Two bosons and an impurity in a one-dimensional trap

Two identical bosons A of mass 1 and an atom B of mass 1 move on a continuous line, each in a harmonic trap with ħ = ω = 1. Pairs repel by gδ(x − x′), with g(AA) = 0.5 and g(AB) = 10. E is the lowest level of odd parity of the internal motion, without the centre of mass's ½.

Bounds are rounded outwards (lower ones down, upper ones up). Gaps come from the printed numbers.

In mass-scaled coordinates this is a plane oscillator, where a pair of reduced mass μ makes a δ line of strength γ = g√μ: 0.5√(1/2) = 0.35355 for AA and 10√(1/2) = 7.0711 for AB. Each ordering fills a wedge of angle φ, with cos²φ = (1/2) × (1/2)/1² = 1/4 (60.00°) for AAB and cos²φ = (1/2) × (1/2)/1² = 1/4 (60.00°) for ABA. Free levels are 2, 4, 4, 6, 6, 6, 8, 8, …, and hard cores on all three pairs give 1 + 180°/60.00° in AAB, so 2 ≤ E ≤ 4.

In the free state with (1, 0) quanta along and across AA, √π V = 0.35355 + 2 × 7.0711 × 1/4 ≈ 3.889, so first order estimates 2 + 3.889/√π = 4.194, beyond even the hard-core value.

Weinstein weakens each line by letting it act on only n Hermite modes. With G their free resolvent, each negative eigenvalue of 1/γ + G(ε) is a level lifted above ε. Take ε = 2.61 and the mode x exp(−x²/2), which leaves 1.11 for the motion across. On one line G = Γ(−0.305)/2Γ(0.195) = −0.4541. Between lines whose directions differ by θ, √π G = Σⱼ C(2j, j) 4⁻ʲ cos²ʲ⁻¹θ (cos²θ − 2j sin²θ)/(2j + 2 − ε):
AA and AB, θ = 60.00°: √(1/4) × [−1/0.61 − (5/8)/1.39 − (33/128)/3.39 − (85/1024)/5.39 − 0.0246/7.39 + …], so the whole series gives G = −0.6163
AB and the other AB, θ = 180° − 60.00°: −√(1/4) × [−1/0.61 − (5/8)/1.39 − (33/128)/3.39 − (85/1024)/5.39 − 0.0246/7.39 + …], so G = 0.6163.
On AA and the normalized sum of the AB modes (whose coupling to AA gains √2), 1/γ + G = [[2.8284 − 0.4541, −0.8716], [−0.8716, 0.1414 − 0.4541 + 0.6163]], with eigenvalues −0.014 and 2.69. Of one free level under 2.61, none can stay, so E ≥ 2.61. At 2.66, [[2.454, −0.829], [−0.829, 0.353]] lifts zero of one, too few.

Rayleigh–Ritz with polynomials in each wedge's polar coordinates gives upper bounds. Gaps are relative to the shift from 2, about 0.630.
n | trial functions | lower | upper | gap | time
1 | 4 | 2.61 | 2.76 | 24% | 40 ms
2 | 12 | 2.6275 | 2.6318 | 0.68% | 50 ms
4 | 40 | 2.62910 | 2.62963 | 0.084% | 50 ms
8 | 84 | 2.62944 | 2.62957 | 0.021% | 70 ms
16 | 180 | 2.629528 | 2.629554 | 0.0041% | 0.14 s
32 | 288 | 2.6295478 | 2.6295536 | 0.00092% | 0.30 s
So 2.6295478 ≤ E ≤ 2.6295536. Eight modes give 2.406 without AA (whose trial ⟨V⟩ is 0.199) and 2.174 without AB (whose trial ⟨V⟩ is 0.082).

The same methods enclose the other low levels of this symmetry.
level | free | bounds (lower at n = 8) | all cores hard
second | 4 | [4.58453, 4.58486] | 3 + 180°/60.00° ≈ 6.000 in AAB
third | 4 | [5.468754, 5.468757] | 1 + 360°/60.00° ≈ 7.000 in AAB
fourth | 6 | [6.55152, 6.55219] | 1 + 360°/60.00° ≈ 7.000 in ABA
fifth | 6 | [6.686095, 6.686100] | 5 + 180°/60.00° ≈ 8.000 in AAB
sixth | 6 | [7.437661, 7.437672] | 3 + 360°/60.00° ≈ 9.000 in AAB

Scaling all couplings:
g(AA), g(AB) | lower at n = 16 | upper
0.05, 1 | 2.1677212 | 2.1677216
0.25, 5 | 2.456461 | 2.456473
1, 20 | 2.853415 | 2.853453
5, 100 | 3.529751 | 3.529771